Certified bond orders and charges of a seven-site cluster with 12 bonds in the Hubbard model

The seven sites have one orbital each, and the 12 bonds are 1–2–3–4–5–6, 1–3, 2–4, 2–6, 3–6, 3–7, 4–6 and 5–7. The Hamiltonian is H = −t Σ hᵢⱼ + U Σ nᵢ↑nᵢ↓, where hᵢⱼ = Σσ (c†ᵢσ cⱼσ + h.c.) hops along a bond. Here t = −1 and U = 2, so energies are in units of |t|.

Consider the lowest state of this finite lattice model with six electrons and total spin S = Sᶻ = 0, or the equal mixture if there are several. We bound its expectation values of 12 local operators X, such as h₃₄, n₂, n₁↑n₁↓ and S₄·S₅. A bond's order is ⟨hᵢⱼ⟩/2.

Bounds are rounded outwards (lower ones down, upper ones up, after a tiny safety margin that can shift even round values). Ratios and percentages come from the printed numbers.

The one-electron levels are −2.375, −1.284, −1, −0.654, 0.485, 1.112 and 3.716, so six free electrons close a shell below a gap of 0.346. Site by site, the frontier orbitals are (0, 0, 0, 0.71, 0, −0.71, 0) at −1 and (0.63, 0.05, −0.46, −0.10, 0.58, −0.10, −0.18) at −0.654. A Lanczos vector of spin 0 over 1225 determinants shows that the lowest singlet has ⟨H⟩ ≤ −7.0621, against −6.8023 for the best determinant found, a correlation energy of 0.2598. So that singlet's ⟨X⟩ lies between the least and greatest values over all moments that obey its ceiling on ⟨H⟩, make ⟨A†B⟩ a positive semidefinite matrix, and have ⟨A†Z⟩ = 0 for Z = Σnᵢ − 6 and the total Sᶻ and S⁺. They are also invariant under spin rotations and the symmetry (4↔6). A and B run over 1, cᵢσ, nᵢ, nᵢ↑nᵢ↓, cᵢ↑cᵢ↓ and the spins Sᵢ and the families below, together with adjoints, spin-rotated images and i ↔ j.

level | added | moments | ⟨H⟩ ≥ | room under the ceiling | room/correlation energy | seconds for all X
1 | nᵢ↓cᵢ↑ on the 7 sites | 170 | −7.7310 | 0.6689 | 257% | 1.5
2 | Sᶻᵢcⱼ↑ + S⁻ᵢcⱼ↓ on the 12 bonds; Sᶻᵢcₖ↑ + S⁻ᵢcₖ↓ on the 8 pairs i, k two bonds apart | 713 | −7.1690 | 0.1069 | 41% | 13
3 | c†ᵢσ cⱼσ′ and cᵢσ cⱼσ′ on the 12 bonds; c†ⱼ↓cᵢ↑cᵢ↓ on the 12 bonds; nᵢcⱼ↑ on the 12 bonds | 1862 | −7.1045 | 0.0424 | 16% | 110
4 | stationarity conditions, ⟨[H, A†B]⟩ = 0, true of any eigenstate, for A and B of the form cᵢ↑ or nᵢ↓cᵢ↑ | 1862 | −7.1017 | 0.0396 | 15% | 120

Each end of each interval on ⟨X⟩ has its own verified certificate.

X | free electrons | level 1 | level 2 | level 3 | level 4 | symmetry-averaged trial state
h₁₂ | −1.135 | [−1.89, 0.37] | [−1.50, −0.47] | [−1.273, −0.635] | [−1.178, −0.750] | −0.966
h₁₃ | −0.132 | [−1.72, 0.49] | [−1.08, −0.18] | [−0.876, −0.372] | [−0.793, −0.480] | −0.589
h₂₃ | −0.834 | [−1.55, 0.58] | [−1.15, −0.14] | [−1.031, −0.449] | [−0.907, −0.556] | −0.811
h₃₄ | −0.451 | [−0.98, 0.30] | [−0.61, −0.05] | [−0.489, −0.142] | [−0.394, −0.241] | −0.302
h₃₇ | −1.351 | [−1.83, 0.07] | [−1.54, −0.75] | [−1.437, −0.948] | [−1.335, −1.047] | −1.240
h₃₄ − h₃₇ | 0.900 | [−0.75, 1.83] | [0.25, 1.36] | [0.527, 1.219] | [0.668, 1.074] | 0.938
n₂ | 1.279 | [0.38, 1.57] | [0.80, 1.30] | [0.916, 1.212] | [1.002, 1.113] | 1.085
n₇ | 0.552 | [0.13, 1.28] | [0.48, 0.96] | [0.578, 0.879] | [0.675, 0.776] | 0.726
n₁↑n₁↓ | 0.029 | [−0.01, 0.46] | [0.001, 0.183] | [0.009, 0.110] | [0.029, 0.081] | 0.044
n₂↑n₂↓ | 0.409 | [−0.01, 0.61] | [0.07, 0.39] | [0.134, 0.329] | [0.181, 0.270] | 0.249
S₄·S₅ | −0.037 | [−0.69, 0.69] | [−0.32, −0.07] | [−0.281, −0.137] | [−0.251, −0.158] | −0.222
S₄·S₆ | −0.192 | [−0.71, 0.71] | [−0.20, 0.15] | [−0.025, 0.134] | [−0.008, 0.119] | 0.110

Level 2 proves that ⟨h₃₄⟩ > ⟨h₃₇⟩ and that the interaction lowers ⟨S₄·S₅⟩. No level proves that the interaction raises ⟨n₁↑n₁↓⟩, as in the trial state. Subtracting level 4's intervals of h₃₄ and h₃₇ would give [0.653, 1.094], 1.09 times as wide as bounding the difference itself. Stationarity narrows the intervals by 20% for S₄·S₆ up to 66% for n₇.

A worse trial state raises the ceiling. At level 3 the interval for h₃₇ then grows like this:

ceiling raised by | room | interval | width/√room
0 | 0.0424 | [−1.437, −0.948] | 2.4
0.04 | 0.0824 | [−1.511, −0.828] | 2.4
0.1 | 0.1424 | [−1.587, −0.684] | 2.4
0.6 | 0.6424 | [−1.856, 0.064] | 2.4

From the first row to the third, the width goes as the room to the power 0.51, near the ½ expected if the least energy at fixed ⟨X⟩ is quadratic in ⟨X⟩.